Conditions for an energy difference from 2-RDM bounds: one N=O bond and two lone pairs of nitrosomethane with its N–O bond stretched to 1.40 Å

Nitrosomethane (CH₃NO, SMILES CN=O), with its N–O bond stretched from 1.21 to 1.40 Å. Its heavy atoms lie in the xy plane. We keep 8 electrons in 6 localized RHF/6-31G* orbitals, and freeze the other 16. Filled in the mean field: 1 = s(O), 2 = σ(N–O), 3 = p(O), 4 = πz(N–O). Empty: 5 = πz*(N–O), 6 = σ*(N–O).

H = Σ h_pq E_pq + ½ Σ (pq|rs)(E_pq E_rs − δ_qr E_ps), where E_pq = a_p†a_q + b_p†b_q, and a and b annihilate up and down electrons. Our bounds are for this finite model, defined by these rounded integrals, with h_pq = h_qp, (pq|rs) = (qp|rs) = (rs|pq) and all others zero. Repulsion integrals under 2 were replaced by their mean field. All energies are in millihartree.
h11 = −5393, h22 = −5066, h33 = −4947, h44 = −4352, h55 = −3673, h66 = −4130, h12 = −404, h13 = 2, h16 = 118, h23 = 7, h26 = 786, h36 = −20, h45 = 814
(11|11) = 848, (11|22) = 545, (11|33) = 752, (11|44) = 579, (11|55) = 469, (11|66) = 573, (22|22) = 793, (22|33) = 597, (22|44) = 578, (22|55) = 566, (22|66) = 725, (33|33) = 791, (33|44) = 571, (33|55) = 470, (33|66) = 595, (44|44) = 557, (44|55) = 517, (44|66) = 566, (55|55) = 587, (55|66) = 578, (66|66) = 719
(12|12) = 35, (13|13) = 139, (14|14) = 82, (15|15) = 54, (16|16) = 63, (23|23) = 37, (24|24) = 50, (25|25) = 23, (26|26) = 208, (34|34) = 25, (35|35) = 14, (36|36) = 30, (45|45) = 176, (46|46) = 27, (56|56) = 34
(11|12) = −15, (11|16) = 59, (11|23) = −2, (11|26) = −183, (11|36) = 4, (11|45) = −210, (22|12) = 54, (22|16) = −81, (22|26) = −19, (22|36) = 2, (22|45) = −21, (33|12) = 35, (33|13) = −2, (33|16) = −12, (33|23) = −3, (33|26) = −176, (33|36) = 5, (33|45) = −176, (44|12) = 29, (44|16) = −32, (44|26) = −64, (44|36) = 2, (44|45) = −80, (55|12) = 12, (55|16) = −40, (55|26) = 43, (55|45) = 44, (66|12) = 32, (66|16) = −58, (66|23) = −2, (66|26) = −19, (66|36) = 2, (66|45) = −22
(12|16) = −41, (12|26) = −28, (12|45) = −12, (13|23) = 37, (13|36) = −27, (14|15) = −66, (14|24) = 30, (14|25) = −11, (14|46) = −17, (14|56) = 14, (15|24) = −25, (15|25) = 4, (15|46) = 9, (15|56) = −15, (16|26) = −12, (16|45) = −22, (23|36) = −29, (24|25) = 4, (24|46) = −8, (24|56) = 35, (25|46) = 23, (25|56) = 10, (26|36) = −3, (26|45) = 152, (34|35) = −18, (36|45) = −2

Let Δ be the energy of the lowest doublet with 7 electrons less that of the lowest singlet with 8, which is an ionization energy within these orbitals. The difference of two lower bounds only estimates Δ. A rigorous window takes each lower bound against the other state's upper bound, so its width is the sum of the two gaps. Which conditions narrow it? The variational 2-RDM (two-electron reduced density matrix) lower bound, or bootstrap, is a semidefinite program. Its unknowns are the one- and two-body moments (expectation values), and it minimizes ⟨H⟩ under conditions that the true state meets. The moments that it finds, the minimizer, need not be those of any state. They can be taken real, and averaged over spin rotations and the changes of orbitals' signs that leave H unchanged. For an open shell, averaging over rotations makes the program smaller but the bound weaker. We start with the sum rules ⟨N⟩ = 8, ⟨E_pq N⟩ = 8⟨E_pq⟩ and ⟨S²⟩ = 0 for the singlet, or ⟨N⟩ = 7, ⟨E_pq N⟩ = 7⟨E_pq⟩ and ⟨S²⟩ = ¾ for the doublet, and with ⟨O†O⟩ ≥ 0 for every O that removes two electrons (the P condition), adds two (Q) or moves one (G). At each step we try further conditions, going on to larger ones, up to a limit, if none gains much. We shortlist them by their results, and from that list keep for both states the cheapest that narrows the window at least nine tenths as much as the best. Where a cost differs between the states we give the larger.

For orbital 1, say, n1 = E11, m1 = 2 − n1, q1 = n1 − 1, S1 is its spin, and z1, s1 and d1 project on zero, single and double occupation. Numbers are computed in floating point unless they are called proved. Proved bounds are rounded outwards. Unproved energies and gains can be off by 1 in their last digit, as we round them so that they add up. Working uses the printed numbers, an expectation value given without working uses the unrounded moments, and a 0 may be a small number rounded.

The upper bounds come from trial states. Their main configurations are given as the number of electrons in each orbital, with their weights rounded down.
With 8 electrons, the lowest singlet eigenvector is at −22885.899, with 222200 89.9%, 222020 4.9%, 212111 2.1%, 222110 1.2%, 202202 0.82%, 122111 0.19%.
With 7 electrons, the lowest doublet eigenvector is at −22415.512, with 221200 88.9%, 221110 5.6%, 211201 1.4%, 211111 1.1%, 221020 0.85%, 201202 0.71%.
They put Δ at 470.387.

Step 1. P, Q and G leave gaps of 5.147 and 9.205. So the difference of the two lower bounds has an error of −4.058, and the window on Δ has width 14.352.

We look at the singlet. We show a few of the moments, rounded, in units of 10⁻⁴. We mostly pick ones that differ a lot from the trial state's, or that a test below depends on.
moment | meaning | trial state | minimizer
d5 | πz*(N–O) doubly occupied | 532 | 601
m4 | holes in πz(N–O) | 1414 | 1513
n5 | electrons in πz*(N–O) | 1427 | 1544
m4n5 | holes in πz(N–O) times electrons in πz*(N–O) | 2453 | 2694
E62² | a pair from σ(N–O) to σ*(N–O) | −1905 | −2092
E54m4 | an electron from πz(N–O) to πz*(N–O), times holes in πz(N–O) | −417 | −489
E62E54 | electrons from σ(N–O) to σ*(N–O) and from πz(N–O) to πz*(N–O) | −2612 | −2804
Against the trial state, the minimizer changes the terms of H that move no electrons by +9.06. Among the others, it saves most on moving two electrons from σ(N–O) and πz(N–O) to πz*(N–O) and σ*(N–O) (−5.55), then a pair from σ(N–O) to σ*(N–O) (−3.89), then a pair from πz(N–O) to πz*(N–O) (−3.14).

To find the numbered tests, we scan thousands of simple inequalities at the minimizer, and pick a few that it breaks, favouring short ones with a large estimated gain.

Erdahl's T2 condition is ⟨O†O + OO†⟩ ≥ 0 for any sum O of products of a creator followed by two annihilators. The three-body terms cancel.
(1) This tests the amplitude for moving an electron from πz(N–O) to πz*(N–O) with the T2 operators u = E25a4, v = E24a4 and w = E65a4, writing (u,v) for ⟨u†v + vu†⟩.
(u,u) = ⟨m4 − ½ m2m4 + ½ m2n5 − ½ m4n5 − 2 S2·S5⟩ = 1513 − ½(307) + ½(320) − ½(2694) − 2(58) = 56.5
(v,v) = ⟨½ m2 + z4 − ½ m2m4⟩ = ½(476) + 585 − ½(307) = 669.5
(w,w) = ⟨n5 − ½ m4n5 + ½ m4n6 − ½ n5n6 − 2 S5·S6⟩ = 1544 − ½(2694) + ½(333) − ½(366) − 2(−77) = 334.5
(u,v) = ⟨−½ E54m4 + ½ E52E24⟩ = −½(−489) + ½(−34) = 227.5
(u,w) = ⟨½ E62m4 + E52E65⟩ = ½(−365) + 120 = −62.5
(v,w) = ⟨½ E42E65⟩ = ½(−794) = −397
For O = 5u − 3v − 2w, (O,O) = 25(56.5) + 9(669.5) + 4(334.5) − 30(227.5) − 20(−62.5) + 12(−397) = −1563, which is impossible. The trial state gives 783. Mixing in 1563/2346 ≈ 67% of the trial state would repair it, so alone it can close at most that much of the gap.

We look at the doublet.
moment | meaning | trial state | minimizer
q3 | excess electrons in p(O) | 0 | 176
s3 | p(O) singly occupied | 10000 | 9821
m2n6 | holes in σ(N–O) times electrons in σ*(N–O) | 703 | 830
S3·S6 | spin correlation of p(O) and σ*(N–O) | 31 | 118
E62E54 | electrons from σ(N–O) to σ*(N–O) and from πz(N–O) to πz*(N–O) | −2237 | −2535
Against the trial state, the minimizer changes the terms of H that move no electrons by +9.66. Among the others, it saves most on moving two electrons from σ(N–O) and πz(N–O) to πz*(N–O) and σ*(N–O) (−9.25), then a pair from πz(N–O) to πz*(N–O) (−4.75), then a pair from σ(N–O) to σ*(N–O) (−3.21).

(2) An odd number of electrons in s(O), σ(N–O), p(O) and σ*(N–O) leaves a net spin. With Y = m1 + m2 − q3 − n6 and T = S1 + S2 − S3 + S6, Y + 2Tz is odd, so its square is at least 1, and averaging over rotations gives 3Y² + 4T² ≥ 3.
⟨Y²⟩ = ⟨1 + m1 + m2 + n6 + 2 z1 + 2 z2 − s3 + 2 d6 + 2 m1m2 − 2 m1q3 − 2 m1n6 − 2 m2q3 − 2 m2n6 + 2 q3n6⟩ = 76
⟨T²⟩ = ⟨¾ s1 + ¾ s2 + ¾ s3 + ¾ s6 + 2 S1·S2 − 2 S1·S3 + 2 S1·S6 − 2 S2·S3 + 2 S2·S6 − 2 S3·S6⟩ = 7200
⟨3Y² + 4T² − 3⟩ = 3(76) + 4(7200) − 30000 = −972, which is impossible. The trial state gives 543. So alone it can close at most 972/1515 ≈ 64% of the gap.

(3) W = 3 S2·S6 − 5 S3·S6 vanishes unless σ*(N–O) has an unpaired electron. If only orbital 2 has one too, W ≥ −9/4, and if only 3 has, W ≥ −5/4. If both have, W is −½ in the quartet and −3 or 4 in the doublets. So W ≥ −3 s6.
⟨3 s6 + 3 S2·S6 − 5 S3·S6⟩ = 3(332) + 3(−224) − 5(118) = −266, which is impossible. The trial state gives 261.

T1 is like T2, but for products of three annihilators. T2′ extends T2 by letting each of its two squares add its own single annihilators, on any of the same orbitals, to O. Braces limit O to some orbitals. Three sets in braces give the orbitals for each of O's three factors. Doublet or quartet limits O to that spin. We can ask that a few orbitals have a positive reduced density matrix, with only the electron numbers and spins that the other orbitals can complete. Its higher moments are new unknowns, shared with any other condition on those orbitals.
A condition's cost is its number of Lagrange multipliers: one for an equation or inequality, and r(r + 1)/2 for each spin block with r rows, which makes 2034 for P, Q and G. Its gain is the rise in the bound when we add it and solve again.
To search for good orbitals for a type of condition, we estimate the gains of many choices for one state, solve with up to three of the most promising, and list the best for that state. Other candidates may just take the orbitals of a numbered test. In all we solve with 14 conditions, and list 9.
condition | cost | singlet's gain | doublet's gain | error | width
(1) alone | 1 | 0.164 | 0.000 | −4.222 | 14.188
(2) alone | 1 | 0.000 | 0.385 | −3.673 | 13.967
T2 on {2,6}†{4}{4,5} | 24 | 0.279 | 0.092 | −4.245 | 13.981
T2′ on {1,2} | 81 | 0.000 | 0.000 | −4.058 | 14.352
T1 on {4,5}{4,5}{1,2,6} | 84 | 0.682 | 0.155 | −4.585 | 13.515
density matrix of {2,3,6} | 104 | 0.104 | 1.287 | −2.875 | 12.961
doublet T2 on {2,6}†{3}{1,2,4,5,6} | 210 | 0.002 | 3.237 | −0.823 | 11.113
T2 on {1,2,6}†{3}{1,2,6} | 216 | 0.000 | 1.997 | −2.061 | 12.355
density matrices of {2,3,6}, {2,4,6} and {3,4,5} | 312 | 0.279 | 3.790 | −0.547 | 10.283
We keep the density matrices of {2,3,6}, {2,4,6} and {3,4,5}, and the gaps become 4.868 and 5.415.

Step 2. The doublet has the larger gap.
moment | meaning | trial state | minimizer
q3 | excess electrons in p(O) | 0 | 84
s3 | p(O) singly occupied | 10000 | 9911
m2n6 | holes in σ(N–O) times electrons in σ*(N–O) | 703 | 774
m2q3 | holes in σ(N–O) times excess electrons in p(O) | 0 | 92
E62E54 | electrons from σ(N–O) to σ*(N–O) and from πz(N–O) to πz*(N–O) | −2237 | −2457

The negative eigenvalues of the whole T1 matrix, over spin orbitals, add up to −552 in those units, with most weight on products of the orbitals 256 (15%), 236 (12%), 126 (9%) and 156 (6%). Those of T2 add up to −2257, led by 6†26 (6%), 4†26 (5%), 6†56 (5%) and 2†26 (4%).

(4) An odd number of electrons in s(O), σ(N–O), p(O) and σ*(N–O) leaves a net spin. With Y = m1 + m2 − q3 − n6 and T = S1 + S2 + S3 + S6, Y + 2Tz is odd, so 3Y² + 4T² ≥ 3.
⟨Y²⟩ = ⟨1 + m1 + m2 + n6 + 2 z1 + 2 z2 − s3 + 2 d6 + 2 m1m2 − 2 m1q3 − 2 m1n6 − 2 m2q3 − 2 m2n6 + 2 q3n6⟩ = 42
⟨T²⟩ = ⟨¾ s1 + ¾ s2 + ¾ s3 + ¾ s6 + 2 S1·S2 + 2 S1·S3 + 2 S1·S6 + 2 S2·S3 + 2 S2·S6 + 2 S3·S6⟩ = 7397
⟨3Y² + 4T² − 3⟩ = 3(42) + 4(7397) − 30000 = −286, which is impossible. The trial state gives 201. So alone it can close at most 286/487 ≈ 59% of the gap.

We solve with 21 conditions, and list 9.
condition | cost | singlet's gain | doublet's gain | error | width
(4) alone | 1 | 0.000 | 0.093 | −0.454 | 10.190
T1 on {1,2,6} | 37 | 0.000 | 0.379 | −0.168 | 9.904
doublet T2 on {1,2,6}†{4}{4,5} | 45 | 0.403 | 0.096 | −0.854 | 9.784
T2′ on {1,2} | 81 | 0.002 | 0.000 | −0.549 | 10.281
T1 on {1,2,5,6} | 220 | 0.001 | 0.694 | +0.146 | 9.588
T1 on {2,6}{1,2,6}{1,4,5,6} | 328 | 0.338 | 0.814 | −0.071 | 9.131
T1 on {1,2}{2,5,6}{1,4,5,6} | 480 | 0.316 | 1.265 | +0.402 | 8.702
doublet T2 on {1,2,6}†{4,5}{1,2,6} | 666 | 0.544 | 0.823 | −0.268 | 8.916
T2′ on {2,4,5,6}†{2}{1,2,5,6} | 819 | 0.455 | 0.435 | −0.567 | 9.393
We keep T1 on {1,2}{2,5,6}{1,4,5,6}, and the gaps become 4.552 and 4.150.

Step 3. The singlet has the larger gap.
moment | meaning | trial state | minimizer
m4 | holes in πz(N–O) | 1414 | 1477
n5 | electrons in πz*(N–O) | 1427 | 1508
m4n5 | holes in πz(N–O) times electrons in πz*(N–O) | 2453 | 2606
E62² | a pair from σ(N–O) to σ*(N–O) | −1905 | −2041
E62E54 | electrons from σ(N–O) to σ*(N–O) and from πz(N–O) to πz*(N–O) | −2612 | −2823

We solve with 22 conditions, and list 9.
condition | cost | singlet's gain | doublet's gain | error | width
T2′ on {1,2} | 81 | 0.028 | 0.000 | +0.374 | 8.674
T2 on {1,2,6}†{3}{1,2,6} | 216 | 0.000 | 0.277 | +0.679 | 8.425
T1 on {2,4,5,6} | 220 | 0.417 | 0.141 | +0.126 | 8.144
density matrices of {1,2,5}, {1,2,6} and {2,4,5} | 312 | 0.845 | 0.402 | −0.041 | 7.455
T2′ on {2,4,5} | 606 | 0.173 | 0.060 | +0.289 | 8.469
T2 on {2,4,6}†{2,6}{4,5,6} | 681 | 0.785 | 0.012 | −0.371 | 7.905
T1 on {1,2,4,5,6} | 875 | 1.183 | 0.750 | −0.031 | 6.769
density matrices of {1,2,4,5} and {2,4,5,6} | 1692 | 3.327 | 1.567 | −1.358 | 3.808
T2′ on {2,4,5,6}†{4,5}{1,2,4,5} | 1921 | 1.474 | 0.166 | −0.906 | 7.062
We keep the density matrices of {1,2,4,5} and {2,4,5,6}, and the gaps become 1.225 and 2.583. The window is narrower, but the two errors cancel less well than before.

Step 4. The doublet has the larger gap.
moment | meaning | trial state | minimizer
m1 | holes in s(O) | 56 | 85
q3 | excess electrons in p(O) | 0 | 37
s3 | p(O) singly occupied | 10000 | 9958
E54² | a pair from πz(N–O) to πz*(N–O) | −1922 | −2013
E62E54 | electrons from σ(N–O) to σ*(N–O) and from πz(N–O) to πz*(N–O) | −2237 | −2346

We solve with 18 conditions, and list 10.
condition | cost | singlet's gain | doublet's gain | error | width
T1 on {3}{1,2,4,5,6}{1,2,4,5,6} | 380 | 0.000 | 0.305 | −1.053 | 3.503
density matrices of {1,2,3}, {1,2,6}, {1,3,4} and {1,3,5} | 416 | 0.028 | 0.461 | −0.925 | 3.319
T2′ on {1,2,6} | 606 | 0.000 | 0.051 | −1.307 | 3.757
doublet T2 on {1,2,4,5,6}†{3,6}{1,2,3,6} | 1830 | 0.000 | 0.210 | −1.148 | 3.598
T2 on {1,2,6}†{1,2,6}{3,4,5} | 1863 | 0.082 | 0.261 | −1.179 | 3.465
all of T1 | 2695 | 0.089 | 0.577 | −0.870 | 3.142
T2′ on {1,2,3,6} | 2928 | 0.001 | 0.306 | −1.053 | 3.501
T2′ on {1,2,4,5,6}†{3,6}{1,2,4,6} | 4458 | 0.000 | 0.239 | −1.119 | 3.569
T2′ on {1,2,3,4,5,6}†{2,6}{1,2,3,4,5,6} | 10263 | 0.405 | 0.835 | −0.928 | 2.568
T2′ on {1,2,4,5,6} | 10455 | 0.952 | 0.846 | −1.464 | 2.010
We keep T2′ on {1,2,4,5,6}, and the gaps become 0.273 and 1.737.

Step 5. The doublet has the larger gap.
moment | meaning | trial state | minimizer
q3 | excess electrons in p(O) | 0 | 24
s3 | p(O) singly occupied | 10000 | 9970
S1·S3 | spin correlation of s(O) and p(O) | −2 | 8
E54² | a pair from πz(N–O) to πz*(N–O) | −1922 | −1985
E52E64 | electrons from σ(N–O) to πz*(N–O) and from πz(N–O) to σ*(N–O) | 485 | 432

We solve with 5 conditions, and list 4.
condition | cost | singlet's gain | doublet's gain | error | width
density matrices of {1,2,3}, {1,2,6}, {1,3,4} and {1,3,5} | 416 | 0.003 | 0.128 | −1.339 | 1.879
all of T1 | 2695 | 0.025 | 0.294 | −1.195 | 1.691
T2′ on {1,2,3,5,6} | 10455 | 0.000 | 0.131 | −1.333 | 1.879
T2 on {1,2,3,4,5,6}†{2,3,4,6}{3,4,5,6} | 11421 | 0.001 | 0.155 | −1.310 | 1.854
We keep all of T1, and the gaps become 0.248 and 1.443.

For comparison, P, Q and G would leave 3.001 and 3.021 with all of T1 at a cost of 2695, or 0.405 and 0.845 with all of T2′ at a cost of 30201.

For the member of the multiplet with Sz = S, which S₊ annihilates, instead of the average over rotations, P, Q and G alone would cost 5772 and leave an energy gap of 3.490 for the doublet.

For the conditions that we kept, the Lagrange multipliers write H as a constant plus terms with nonnegative expectation values (a sum-of-squares certificate, too long to print). Rounding them and the trial states, checking in exact arithmetic and rounding the result outwards proves −22886.147 ≤ E(singlet) ≤ −22885.898 and −22416.956 ≤ E(doublet) ≤ −22415.512.
So 468.942 ≤ Δ ≤ 470.635.